A particle in a floor plan of 15 rectangles

· · · A B ·
· C D E F G
H I J K · ·
L M N O · ·

The columns are 1, 1, 1, 1, 4 and 4 wide, and the rows, from the top, 1, 2, 2 and 2 high. Bound the lowest eigenvalue λ of the continuum −∇² in the lettered region, with ψ = 0 on its walls. How is the kinetic energy shared between the directions?

Bounds, including the ranges in percent, are rounded outwards (lower ones down, upper ones up). Gaps and those ranges come from the printed bounds.

Enlarging the region lowers λ, so the enclosing 12×7 box gives λ ≥ π²(1/144 + 1/49) ≥ 0.2699. Rounding it into a disc of the same area 43 also lowers it (Faber–Krahn), so λ ≥ 2.4048²π/43 ≥ 0.4225. Along a wall-to-wall chord of length ℓ, the kinetic energy is at least π²/ℓ² per unit probability. Summed over the axis-parallel chords through a point, 1/ℓ² is 1/121 + 1/49 = 170/5929 in E; 1/121 + 1/36 = 157/4356 in C and D; 1/49 + 1/25 = 74/1225 in A; 1/49 + 1/16 = 65/784 in K and O; 1/36 + 1/16 = 13/144 in I, J, M and N; 1/121 + 1/9 = 130/1089 in F; and no less in B, G, H and L. So λ ≥ 170π²/5929 ≥ 0.2829.

The inscribed 4×4 rectangle HIJKLMNO gives λ ≤ π²/8 ≤ 1.234. A better trial state mixes the normalized ground states of three rectangles, each extended by zero: u₁ on HIJKLMNO (4×4, level 1.234), u₂ on CDEIJKMNO (3×6, level 1.371) and u₃ on ABEF (5×3, level 1.492). Where they overlap, (∫uᵢuⱼ, ∫∇uᵢ·∇uⱼ) is (0.722, 0.644) for u₁u₂; (0.0136, −0.0751) for u₂u₃. These are rounded to the safe side, and ψ = 10u₁ + 7u₂ + 2u₃ has ∫ψ² ≥ 254.4608 and ∫|∇ψ|² ≤ 284.6042, so λ ≤ 1.119.

Hersch's method gives each shared edge its own number p, and adds p∫ψ² over that edge to the energy on one side and −p∫ψ² on the other, which changes nothing in total. Each rectangle then separates into intervals with these Robin coefficients at their ends (∞ at walls), and λ is at least the lowest rectangle's level. The table gives each interval's two coefficients and its ground state, with rounded constants and coordinates measured within the rectangle, and adds up the exact levels, each rounded down.

rectangle | x ends: ground state | y ends: ground state | level ≥
A | (∞, 0.02): sin(1.58x) | (−1.48, ∞): sinh(1.26(1−y)) | 2.507 − 1.586 = 0.921
B | (−0.02, ∞): sin(0.380(4−x)) | (−0.72, ∞): sin(0.891(1−y)) | 0.144 + 0.794 = 0.938
C | (∞, −0.54): sin(1.12x) | (−0.71, ∞): sinh(0.585(2−y)) | 1.259 − 0.343 = 0.916
D | (0.54, 0.05): cos(0.716x − 0.65) | (−0.19, ∞): sin(0.641(2−y)) | 0.512 + 0.411 = 0.923
E | (−0.05, 0.51): cos(0.613x + 0.081) | (0.28, 1.48): sin(0.736(2−y) + 0.46) | 0.375 + 0.542 = 0.917
F | (−0.51, 1.24): sinh(0.502(4−x) + 0.43) | (∞, 0.72): sin(1.08y) | −0.253 + 1.165 = 0.912
G | (−1.24, ∞): sinh(1.24(4−x)) | (∞, ∞): sin(πy/2) | −1.538 + 2.467 = 0.929
H | (∞, −1): x | (0.36, ∞): sin(0.964(2−y)) | 0.929
I | (1, −0.16): cos(0.726x − 0.94) | (0.26, 0.71): cos(0.623y − 0.40) | 0.526 + 0.388 = 0.914
J | (0.16, 0.63): cos(0.835x − 0.19) | (0.29, 0.19): cos(0.469y − 0.55) | 0.697 + 0.220 = 0.917
K | (−0.63, ∞): sin(1.02(1−x)) | (0.22, −0.28): cosh(0.309y + 0.89) | 1.031 − 0.096 = 0.935
L | (∞, −0.74): sin(0.861x) | (∞, −0.36): sin(0.446y) | 0.740 + 0.198 = 0.938
M | (0.74, 0): cos(0.767(1−x)) | (∞, −0.26): sin(0.572y) | 0.588 + 0.327 = 0.915
N | (0, 0.81): cos(0.795x) | (∞, −0.29): sin(0.538y) | 0.631 + 0.289 = 0.920
O | (−0.81, ∞): sin(0.741(1−x)) | (∞, −0.22): sin(0.613y) | 0.548 + 0.375 = 0.923

Hence λ ≥ 0.912, set by F. Subdividing tightens this. Each row below uses the optimal p on its grid for the lower bound, and Rayleigh–Ritz with piecewise biquadratic functions for the upper one. Graded parts grow as 1:3:5:… from both ends.

parts per side | numbers p | functions | lower | upper | gap/upper | time
1 | 20 | 41 | 0.920 | 1.001 | 8.1% | 8 ms
2 equal | 100 | 201 | 0.954 | 0.993 | 3.9% | 20 ms
4 equal | 440 | 881 | 0.972 | 0.990 | 1.8% | 50 ms
8 equal | 1840 | 3681 | 0.9812 | 0.9883 | 0.72% | 0.2 s
8 graded | 1840 | 3681 | 0.9839 | 0.9877 | 0.38% | 0.3 s
16 graded | 7520 | 15041 | 0.9864 | 0.9876 | 0.12% | 0.9 s

The certificate's 0.912 closes 87% of the gap between Faber–Krahn's 0.4225 and the upper bound 0.9876.

Let T be the ground state's kinetic energy along the x axis. Multiplying that term by t is the same as dividing lengths along the axis by √t, and the new level is at most 0.9876 + (t − 1)T.

t | lower | upper | hence
0.25 | 0.47535 | 0.47598 | T ≤ 0.683
0.64 | 0.7500 | 0.7513 | T ≤ 0.660
0.81 | 0.8630 | 0.8646 | T ≤ 0.656
1.21 | 1.1165 | 1.1188 | T ≥ 0.613
1.44 | 1.2510 | 1.2539 | T ≥ 0.598
4 | 1.8901 | 1.8960 | T ≥ 0.300

With 0.9864 ≤ λ ≤ 0.9876, T is 62% to 67% of λ along x (the best trial state has 64.6%).